When does a Dirac level dive? Critical couplings of the softened Coulomb field 1/(r + 0.3)

In the continuum in three dimensions (ħ = c = 1, unit mass), the radial Dirac equations are G′ + κG/r = (1 + E − V)F and F′ − κF/r = (1 − E + V)G. Here V = −ζf, with f = 1/(r + 0.3). For κ = −1, 1 and −2, bound the ζ at which the lowest level reaches the lower continuum, E = −1. Errors are relative to that ζ.

Bounds are rounded outwards (lower ones down, upper ones up). Errors come from the printed numbers.

At E = −1, eliminating F leaves the form ∫[(G′ + κG/r)²/(ζf) + (2 − ζf)G²] dr, which is positive until the level dives. Completing the square with any y(r) gives ζ ≥ inf L, where L = (2 + y′ − 2κy/r)/((1 + y²)f). Setting the form to zero for a trial G, with averages in G², gives ζ ≤ (1 + √(1 + PK))/P, with P = ⟨f⟩ and K = ⟨(G′/G + κ/r)²/f⟩. From a simple start, and with coefficients from convex optimization, each step adds the term that does best and can be rounded and proved in interval arithmetic, with near ties going to the shorter formula. A few of the others, picked by rank, are compared with it, using unrounded and uncertified optima. The tables give L at a few radii, the lower bound's error, and the time to round and prove it. Errors are measured from the middle of a validated node count's interval.

Take κ = −1.
1. With y = 0.7, L = (2 + 1.4/r)/(1.49f) ≥ 2.57, tightest at r ≈ 0.46.
2. Adding ln(1 + 5r) removes 95% of the error. That gain would be about as large with r/(1 + r) and 63% with r e^(−5r). With y = 0.005 + 0.502 ln(1 + 5r), y′ + 2y/r = 0.01/r + 1.004 ln(1 + 5r)/r + 2.51/(1 + 5r) and L ≥ 2.995, tightest at r ≈ 0.60.
3. Adding r/(0.5 + r) removes 80% of the error. That gain would be 89% as large with r/√(0.25 + r²) and 27% with 1/(1 + r). With y = 0.016 + 0.74 ln(1 + 5r) − 0.606r/(0.5 + r), y′ + 2y/r = 0.032/r + 1.48 ln(1 + 5r)/r + 3.7/(1 + 5r) − 1.212(3 + 4r)/(1 + 2r)² and L ≥ 3.0131, tightest at r ≈ 0.22 and 0.90.
4. Adding r e^(−0.5r) removes 98% of the error. That gain would be 90% as large with e^(−r) and 51% with 1/(0.2 + r). With y = 0.00225 + 0.8499 ln(1 + 5r) − 0.7317r/(0.5 + r) − 0.15608r e^(−0.5r), y′ + 2y/r = 0.0045/r + 0.8499(2 ln(1 + 5r)/r + 5/(1 + 5r)) − 1.4634(3 + 4r)/(1 + 2r)² + 0.07804(r − 6)e^(−0.5r) and L ≥ 3.017485, tightest at r ≈ 0.13, 0.34 and 0.77.
A node count gives 3.0175648 < ζ < 3.0175649.
step | L(0.08) | L(0.25) | L(0.52) | L(0.99) | L(2) | error | time
1 | 4.97 | 2.81 | 2.58 | 2.96 | 4.17 | 15% | 10 ms
2 | 3.003 | 3.015 | 2.997 | 3.021 | 3.212 | 0.75% | 50 ms
3 | 3.0451 | 3.0135 | 3.0159 | 3.0139 | 3.0558 | 0.15% | 0.1 s
4 | 3.018042 | 3.017504 | 3.017503 | 3.017519 | 3.017513 | 0.0026% | 0.3 s
G = r e^(−2.3r) has P ≈ 1.21184 and K = ⟨2.3²/f⟩ = 5.037, so ζ ≤ 3.0247 (0.24%).

Take κ = 1.
1. With y = −0.7, L = (2 + 1.4/r)/(1.49f) ≥ 2.57, tightest at r ≈ 0.46.
2. Adding 1/√r removes 94% of the error. That gain would be 96% as large with r/(0.2 + r). With y = 1.1 − 1.184/√r, y′ − 2y/r = −2.2/r + 2.96/r^(3/2) and L ≥ 3.546, tightest at r ≈ 0.20 and 0.84.
3. Adding r e^(−2r) removes 49% of the error. That gain would be 82% as large with e^(−5r). With y = 1.2 − 1.17/√r − 0.58r e^(−2r), y′ − 2y/r = −2.4/r + 2.925/r^(3/2) + 0.58(1 + 2r)e^(−2r) and L ≥ 3.578, tightest at r ≈ 0.29 and 1.0.
A node count gives 3.611920 < ζ < 3.611921.
step | L(0.08) | L(0.24) | L(0.51) | L(0.97) | L(2) | error | time
1 | 4.97 | 2.84 | 2.58 | 2.93 | 4.17 | 29% | 9 ms
2 | 3.803 | 3.557 | 3.591 | 3.557 | 4.188 | 1.8% | 70 ms
3 | 3.926 | 3.583 | 3.589 | 3.580 | 3.864 | 0.94% | 0.1 s
G = r² e^(−3.1r) has P ≈ 1.00121 and K = ⟨(3/r − 3.1)²/f⟩ = 5.983, so ζ ≤ 3.640 (0.78%). G = r³ e^(−7.8√r) has P ≈ 0.990860 and K = ⟨(4/r − 3.9/√r)²/f⟩ = 7846761/1375000 ≈ 5.70674, so ζ ≤ 3.61267 (0.021%).

Take κ = −2.
1. With y = 0.7, L = (2 + 2.8/r)/(1.49f) ≥ 4.02, tightest at r ≈ 0.65.
2. Adding ln(1 + 2r) removes 97% of the error. That gain would be 97% as large with 1/(2 + r). With y = 0.14 + 0.659 ln(1 + 2r), y′ + 4y/r = 0.56/r + 1.318(2 ln(1 + 2r)/r + 1/(1 + 2r)) and L ≥ 4.383, tightest at r ≈ 0.44 and 1.4.
3. Adding r e^(−10r) removes 77% of the error. That gain would be 95% as large with r/√(0.04 + r²). With y = 0.14 + 0.6552 ln(1 + 2r) − 0.87r e^(−10r), y′ + 4y/r = 0.56/r + 1.3104(2 ln(1 + 2r)/r + 1/(1 + 2r)) + 4.35(2r − 1)e^(−10r) and L ≥ 4.3915, tightest at r ≈ 0.26, 0.54 and 1.2.
A node count gives 4.39401 < ζ < 4.39402.
step | L(0.2) | L(0.41) | L(0.72) | L(1.2) | L(2) | error | time
1 | 5.37 | 4.21 | 4.03 | 4.36 | 5.25 | 8.5% | 10 ms
2 | 4.499 | 4.384 | 4.390 | 4.385 | 4.395 | 0.25% | 60 ms
3 | 4.3969 | 4.3922 | 4.3923 | 4.3917 | 4.4080 | 0.057% | 0.1 s
G = r² e^(−3r) has P ≈ 0.979431 and K = ⟨3²/f⟩ = 51/5 = 10.2, so ζ ≤ 4.406 (0.27%). G = r^(7/2) e^(−8.8√r) has P ≈ 0.963681 and K = ⟨(1.5/r − 4.4/√r)²/f⟩ = 13972596/1421875 ≈ 9.82688, so ζ ≤ 4.3954 (0.032%).

The local and trial bounds alone prove that κ = −1 dives before κ = 1, and prove that κ = 1 dives before κ = −2.